Casimir bounds for Cr₁₂V₄ as a 4×4 grid

Sites 1, 4, 13, 16 are V⁴⁺ (s = 1/2); sites 2, 3, 5…12, 14, 15 are Cr³⁺ (s = 3/2). H = Σ J Sᵢ·Sⱼ over 24 bonds (model values, cm⁻¹):
J = 30 on 1–2, 4–8, 9–13, 15–16
J = 20 on 1–5, 2–3, 2–6, 3–4, 3–7, 5–6, 5–9, 7–8, 8–12, 9–10, 10–14, 11–12, 11–15, 12–16, 13–14, 14–15
J = 16 on 6–7, 6–10, 7–11, 10–11
Bound E₀, the lowest of its 2.7×10⁸ energies, by splitting H into solvable pieces.

Bounds, including those in the coupled state's steps, are rounded outwards (lower ones down, upper ones up). Gaps, the slack and its shares come from the printed numbers.

If H is a sum of pieces, E₀ is at least the sum of their lowest eigenvalues. S(A) sums the spins on the sites A, so S(A)² = Σ s(s+1) + 2Σ Sᵢ·Sⱼ. Two such spins of sizes a and b, coupled to c (written a ⊗ b → c), have S(A)·S(B) = [c(c+1) − a(a+1) − b(b+1)]/2. Images are under the 4 symmetries generated by (1 4 16 13)(2 8 15 9)(3 12 14 5)(6 7 11 10).

Minimizing each bond, E₀ ≥ −4×30×(1/2)×(3/2 + 1) − 4×20×(1/2)×(3/2 + 1) − 12×20×(3/2)×(3/2 + 1) − 4×16×(3/2)×(3/2 + 1) = −1390. That would need S₆·S(2,5,7,10) = −4×3.75 = −15, below its minimum −10.5.

A star is a site with some of its neighbours. A linear program shares the couplings among stars:
  8 S₆·S(2,5,7,10) ≥ −8×(3/2)×(6 + 1) = −84; likewise S₇·S(3,6,8,11), S₁₀·S(6,9,11,14) and S₁₁·S(7,10,12,15)
  10 S₂·S(1,3,6) ≥ −10×(3/2)×(7/2 + 1) = −67.5; likewise S₈·S(4,7,12), S₉·S(5,10,13) and S₁₅·S(11,14,16)
  20 S₁·S(2,5) ≥ −20×(1/2)×(3 + 1) = −40; likewise S₄·S(3,8), S₁₃·S(9,14) and S₁₆·S(12,15)
  10 S₃·S(2,7) ≥ −10×(3/2)×(3 + 1) = −60; likewise S₅·S(6,9), S₁₂·S(8,11) and S₁₄·S(10,15)
  2 S₆·S(2,5) ≥ −2×(3/2)×(3 + 1) = −12; likewise S₇·S(3,8), S₁₀·S(9,14) and S₁₁·S(12,15)
Pairs in several pieces get their full J: 20 + 10 = 30 on 1–2; 2×10 = 20 on 2–3; 10 + 8 + 2 = 20 on 2–6, 3–7; 2×8 = 16 on 6–7 (and pairs equivalent by symmetry). So E₀ ≥ −4×84 − 4×67.5 − 4×40 − 4×60 − 4×12 = −1054. Bicliques such as S(1,6)·S(2,5) gain nothing.

Any state's mean energy bounds E₀ from above. A collinear state with 2, 4, 5, 7, 10, 12, 13, 15 down satisfies every bond and gives −12×45 − 4×36 − 4×22.5 − 4×15 = −834. In a coupled state Sᵢ acts as gᵢS(A) (projection theorem), with g = 1 at first. Joining A to B adds the energy K times the product S(A)·S(B), where K = Σ J gᵢgⱼ over the bonds between them:
  Align S(2,5) to 3: g = 1/2.
  Align S(3,8) to 3: g = 1/2.
  Align S(7,10) to 3: g = 1/2.
  Align S(9,14) to 3: g = 1/2.
  Align S(12,15) to 3: g = 1/2.
  S(12,15) with S₁₆, 3 ⊗ 1/2 → 5/2: product (8.75 − 12 − 0.75)/2 = −2, K = 20×(1/2) + 30×(1/2) = 25, energy −50; g scales by (12 − 2)/8.75 = 8/7 and −1/7.
  S(9,14) with S₁₃, 3 ⊗ 1/2 → 5/2: product (8.75 − 12 − 0.75)/2 = −2, K = 30×(1/2) + 20×(1/2) = 25, energy −50; g scales by (12 − 2)/8.75 = 8/7 and −1/7.
  S(9,13,14) with S₁₁, 5/2 ⊗ 3/2 → 4: product (20 − 8.75 − 3.75)/2 = 3.75, K = 0, energy 0; g scales by (8.75 + 3.75)/20 = 5/8 and 3/8.
  S₁ with S(2,5), 1/2 ⊗ 3 → 5/2: product (8.75 − 0.75 − 12)/2 = −2, K = 30×(1/2) + 20×(1/2) = 25, energy −50; g scales by (0.75 − 2)/8.75 = −1/7 and 8/7.
  S(1,2,5) with S(7,10), 5/2 ⊗ 3 → 11/2: product (35.75 − 8.75 − 12)/2 = 7.5, K = 0, energy 0; g scales by (8.75 + 7.5)/35.75 = 5/11 and 6/11.
  S(1,2,5,7,10) with S₆, 11/2 ⊗ 3/2 → 4: product (20 − 35.75 − 3.75)/2 = −9.75, K = 2×20×(20/77) + 2×16×(3/11) = 1472/77, energy −14352/77; g scales by (35.75 − 9.75)/20 = 13/10 and −3/10.
  S(1,2,5,6,7,10) with S(12,15,16), 4 ⊗ 5/2 → 13/2: product (48.75 − 20 − 8.75)/2 = 10, K = 0, energy 0; g scales by (20 + 10)/48.75 = 8/13 and 5/13.
  S(1,2,5,6,7,10,12,15,16) with S(9,11,13,14), 13/2 ⊗ 4 → 5/2: product (8.75 − 48.75 − 20)/2 = −30, K = 20×(16/77)×(5/14) + 2×16×(12/55)×(3/8) + 2×20×(12/55)×(5/14) + 2×20×(20/91)×(3/8) + 20×(20/91)×(5/14) > 12.08585, energy < −362.575; g scales by (48.75 − 30)/8.75 = 15/7 and −8/7.
  S(1,2,5,6,7,9…16) with S₄, 5/2 ⊗ 1/2 → 3: product (12 − 8.75 − 0.75)/2 = 1.25, K = 0, energy 0; g scales by (8.75 + 1.25)/12 = 5/6 and 1/6.
  S(1,2,4,5,6,7,9…16) with S(3,8), 3 ⊗ 3 → 0: product (0 − 12 − 12)/2 = −12, K = 20×(200/539)×(1/2) + 20×(1/6)×(1/2) + 30×(1/6)×(1/2) + 2×20×(30/77)×(1/2) + 20×(250/637)×(1/2) > 19.59409, energy < −235.129.
So E₀ ≤ −3×50 − 14352/77 − 362.575 − 235.129 < −934.09, with S = 0.

method | certified E₀ | relative gap to −992.79
24 bonds | ≥ −1390.00 | 40%
+ 80 stars | ≥ −1054.00 | 6.2%
+ 9 bicliques | ≥ −1054.00 | 6.2%
+ mixtures of S(A)², S(B)², S(A)·S(B) on pairs, ≤ 6 connected sites, stars or bicliques (0.4 s) | ≥ −1054.00 | 6.2%
SDP, ⟨O†O⟩ ≥ 0 for O linear in the spins (32 moments, <0.1 s) | ≥ −1475.42 | 49%
SDP, O quadratic (1753 moments, 5 s) | ≥ −997.33 | 0.46%
collinear | ≤ −834.00 | 16%
coupled | ≤ −934.09 | 5.9%
matrix-product state (80 multiplets kept, S = 0, 2 s) | ≤ −992.79 | 0

Uncertified ⟨Sᵢ·Sⱼ⟩, averaged over images, in the matrix-product state (coupled state in brackets): −1.02 (−1.00) on 1–2, −0.89 (−1.00) on 1–5, −2.82 (−2.29) on 2–3, −2.61 (−2.42) on 2–6, −2.67 (−2.42) on 3–7, −2.36 (−2.56) on 6–7. The last split's slack, −992.79 + 1054 = 61.21, divides among its pieces by how far their means in that state (from unrounded correlations) exceed their minima:
piece | mean | minimum | share with images
10 S₃·S(2,7) | −54.9 | −60 | 33%
8 S₆·S(2,5,7,10) | −80.03 | −84 | 26%
10 S₂·S(1,3,6) | −64.5 | −67.5 | 20%
20 S₁·S(2,5) | −38.24 | −40 | 12%
2 S₆·S(2,5) | −10.56 | −12 | 9%